A one-dimensional complex A₃BC with contact forces

The real line holds three bosons A of mass 1 and charge −1, one particle B of mass 3 and charge 1 and one particle C of mass 5 and charge 1. H = Σpᵢ²/2mᵢ + Σgᵢⱼδ(xᵢ − xⱼ) over ten pairs (ħ = 1), with the charges' products g(AA) = 1, g(AB) = −1, g(AC) = −1 and g(BC) = 1. Is A₃BC stable, and where is the bottom E of its spectrum?

Decimal bounds are rounded outwards (lower ones down, upper ones up). Percentages come from the printed bounds.

A pair of reduced mass μ has the cusp exp(−κ|x|), with κ = −μg: κ(AA) = −1 × 1/2 = −1/2, κ(AB) = 1 × 3/4 = 3/4, κ(AC) = 1 × 5/6 = 5/6 and κ(BC) = −1 × 15/8 = −15/8. So AB is bound at −½ × 3/4 × 1 = −3/8 and AC is bound at −½ × 5/6 × 1 = −5/12.

Hall–Post: the internal kinetic energy is the sum of the pairs' relative ones with weights (mᵢ + mⱼ)/11, and each weight divides that pair's energy. Dropping the AA and BC repulsion leaves E ≥ −3 × (3/8)/(4/11) − 3 × (5/12)/(6/11) = −517/96 ≥ −5.3855.

Barta: E is at least the least Hψ/ψ of any positive ψ. The product ψ of the ten cusps cancels every δ, and decays in each gap at the rate a = Σκ of the pairs spanning it. With vᵢ = −∂ᵢ ln ψ/mᵢ, the ten orderings up to reflection have
ordering | a | v | Hψ/ψ = −Σ½mv²
AAABC | 7/12, 13/6, 19/4, 5/8 | −7/12, −19/12, −31/12, 11/8, 1/8 | −733/96
AAACB | 7/12, 13/6, 19/4, 3/8 | −7/12, −19/12, −31/12, 7/8, 1/8 | −643/96
AABAC | 7/12, 13/6, −11/24, 5/8 | −7/12, −19/12, 7/8, −13/12, 1/8 | −307/96
AABCA | 7/12, 13/6, −11/24, 7/12 | −7/12, −19/12, 7/8, −5/24, 7/12 | −821/288
AACAB | 7/12, 13/6, −13/24, 3/8 | −7/12, −19/12, 13/24, −11/12, 1/8 | −749/288
AACBA | 7/12, 13/6, −13/24, 7/12 | −7/12, −19/12, 13/24, −3/8, 7/12 | −731/288
ABAAC | 7/12, −13/24, −11/24, 5/8 | −7/12, 3/8, −1/12, −13/12, 1/8 | −97/96
ABACA | 7/12, −13/24, −11/24, 7/12 | −7/12, 3/8, −1/12, −5/24, 7/12 | −191/288
ACAAB | 7/12, −11/24, −13/24, 3/8 | −7/12, 5/24, 1/12, −11/12, 1/8 | −209/288
BAAAC | 3/8, −13/24, −11/24, 5/8 | −1/8, 11/12, −1/12, −13/12, 1/8 | −103/96
The least value, in AAABC, proves E ≥ −733/96 ≥ −7.6355. The rate between AB and A₂C is −13/24, so ψ is not normalizable and is no trial state.

The v need not be a gradient. Squaring ∂ᵢ + mᵢvᵢ proves E ≥ −max Σ½mv² whenever the separation speeds of two neighbours, before and after their exchange, add up to at least −2g: −2 for AA, 2 for AB, 2 for AC and −2 for BC. The optimum rounds to this, with v reversed and negated in mirror images.
ordering | v | Σ½mv²
AAABC | 0, −0.44, −1.44, 0.63, 0 | 1.72895
AAACB | 0, −0.53, −1.53, 0.41, 0 | 1.73115
AABAC | −0.34, −1.34, −0.21, −0.28, 0.52 | 1.73695
AABCA | −0.23, −1.23, 0.48, −0.2, 1 | 1.7285
AACAB | −0.33, −1.33, −0.09, −0.03, 0.72 | 1.7372
AACBA | −0.3, −1.3, 0.32, −0.31, 0.94 | 1.73195
ABAAC | −0.96, −0.47, 0.4, −0.6, 0.52 | 1.72815
ABACA | −1.13, −0.41, −0.12, 0.26, 1.14 | 1.7166
ACAAB | −0.9, −0.27, 0.49, −0.51, 0.77 | 1.7267
BAAAC | −0.54, 0.97, −0.03, −1.03, 0.34 | 1.72775
In AABCA, for instance, AA has 2 × (−1) = −2, AB has 1.71 + 0.29 = 2 with ABACA, BC has −0.68 − 0.63 = −1.31 with AACBA and CA has 1.2 + 0.8 = 2 with AABAC. Hence E ≥ −1.7372.

For an upper bound, let the rate in a gap depend freely on the two groups that it separates: a = 0.76 for A–A₂BC, 1.5 for B–A₃C, 1.7 for C–A₃B, 2.1 for A₂–ABC, 0.91 for AB–A₂C, 0.99 for AC–A₂B and 3.9 for BC–A₃.
ordering | probability | v | Σ½mv² | contacts Σga
AAABC | 0.0136 | −0.76, −1.34, −1.8, 11/15, 0.34 | 3.902 | 0.76 + 2.1 − 3.9 + 1.7 = 0.66
AAACB | 0.0154 | −0.76, −1.34, −1.8, 0.48, 0.5 | 3.758 | 0.76 + 2.1 − 3.9 + 1.5 = 0.46
AABAC | 0.0535 | −0.76, −1.34, 0.37, −0.71, 0.34 | 1.933 | 0.76 − 2.1 − 0.99 − 1.7 = −4.03
AABCA | 0.1196 | −0.76, −1.34, 0.37, 0.046, 0.76 | 1.686 | 0.76 − 2.1 + 0.99 − 0.76 = −1.11
AACAB | 0.0659 | −0.76, −1.34, 0.238, −0.59, 0.5 | 1.877 | 0.76 − 2.1 − 0.91 − 1.5 = −3.75
AACBA | 0.1301 | −0.76, −1.34, 0.238, 0.05, 0.76 | 1.621 | 0.76 − 2.1 + 0.91 − 0.76 = −1.19
ABAAC | 0.1234 | −0.76, −0.05, −0.08, −0.71, 0.34 | 0.8368 | −0.76 − 0.91 + 0.99 − 1.7 = −2.38
ABACA | 0.2761 | −0.76, −0.05, −0.08, 0.046, 0.76 | 0.5898 | −0.76 − 0.91 − 0.99 − 0.76 = −3.42
ACAAB | 0.1399 | −0.76, −0.046, 0.08, −0.59, 0.5 | 0.8463 | −0.76 − 0.99 + 0.91 − 1.5 = −2.34
BAAAC | 0.0625 | −0.5, 0.59, −0.08, −0.71, 0.34 | 1.093 | −1.5 + 0.91 + 0.99 − 1.7 = −1.3
The unrounded entries give E ≤ −1.1774, and sums of 3, 8 and 24 such functions, with identical particles told apart and then symmetrized, give −1.2188, −1.2671 and −1.2876 (4.0 s).

Against E ≤ −1.2876, relative gaps are 318% for Hall–Post, 493% for Barta and 34% for the unrounded v, whose bound is −1.7292 (30 ms). Dropping the AA repulsion lowers that to −2.848. Dropping the BC repulsion lowers that to −1.983.

The same bound on the fragments gives thresholds of at least −1.4305 for A + A₂BC, at least −0.9937 for AC + A₂B, at least −0.9906 for AB + A₂C, at least −0.9035 for A₂ + ABC, at least −0.7264 for B + A₃C, at least −0.6927 for C + A₃B and 0 for BC + A₃. The upper bound is not below the value for A + A₂BC, so stability is left open.